Onsager's bound for 95 line charges in a round harmonic trap

95 classical line charges (or point vortices) move in a plane: 40 of kind A (charge q = 1, stiffness s = 1), 3 of kind B (charge q = 1, stiffness s = 2), 40 of kind C (charge q = 2, stiffness s = 3) and 12 of kind D (charge q = 1, stiffness s = 8). A pair at distance r has the energy −qq′ ln r, and the trap gives each particle qsρ²/2, where ρ is its distance from the centre. Enclose the lowest energy E₀.

Bounds are rounded outwards (lower ones down, upper ones up). Percentage gaps come from the printed bounds.

Onsager's idea is to smear each charge over a disc of radius a. By Newton's theorem that can only lower the repulsions, and it adds the self-energy q²(1/8 − ½ ln a). The result is a charged fluid, whose energy is convex in its density, so it can't lie below the fluid's equilibrium.

The fluid. A layer that encloses the charge y balances at ρ² = y/s, and adds (y/2)(1 − ln(y/s)) per unit charge, whose integral is y²(3/8 − ¼ ln(y/s)). Stiffer kinds lie inside, with empty gaps between them.
kind | y | ρ | energy
D | 0 to 12 | 0 to 1.225 | 39.403
C | 12 to 92 | 2 to 5.538 | −4073.534
B | 92 to 95 | 6.782 to 6.892 | −398.991
A | 95 to 135 | 9.747 to 11.619 | −8624.973
The total is −13058.095.

Smearing also raises a particle's trap energy by (1/4)qsa². The two costs are least at a² = q/s, when the disc has the fluid's density, and then total q²(3/8 − ½ ln a). The table uses the unrounded a.
kind | a | cost each | cost in all
A | 1 | 0.375 | 15.000
B | 0.7071 | 0.54829 | 1.645
C | 0.8165 | 1.90547 | 76.219
D | 0.3536 | 0.89486 | 10.738
Subtracting 103.602 gives E₀ ≥ −13161.70.

The best of 300 numerical descents gives −13161.70 ≤ E₀ ≤ −13157.25. Its particles lie at these ρ:
kind | fluid | crystal | 2a | median distance to the nearest particle of any kind
A | 9.75–11.62 | 40 at 10.68–10.75 | 2.00 | 1.65
B | 6.78–6.89 | 3 at 6.77 | 1.41 | 2.32
C | 2.00–5.54 | 40 at 2.49–5.03 | 1.63 | 1.37
D | 0.00–1.22 | 3 at 0.36–0.37, 9 at 0.88–0.96 | 0.71 | 0.62

Overlapping discs account for 6.7% of the gap (uncertified, from unrounded values): 40 AA pairs within 2.00, the closest at 1.64 (1.8%); 56 CC pairs within 1.63, the closest at 1.33 (4.7%) and 18 DD pairs within 0.71, the closest at 0.61 (0.2%). The rest is the smeared crystal's energy above the fluid's. Relative to Σq² = 215, the gap is 2.1%. Other shapes, each at its best size, do no better:
smearing | lower bound | gap
hollow rings | −13172.1 | 6.9%
Gaussian clouds | −13165.85 | 4.0%
discs of one radius, 0.75 | −13169.7 | 5.8%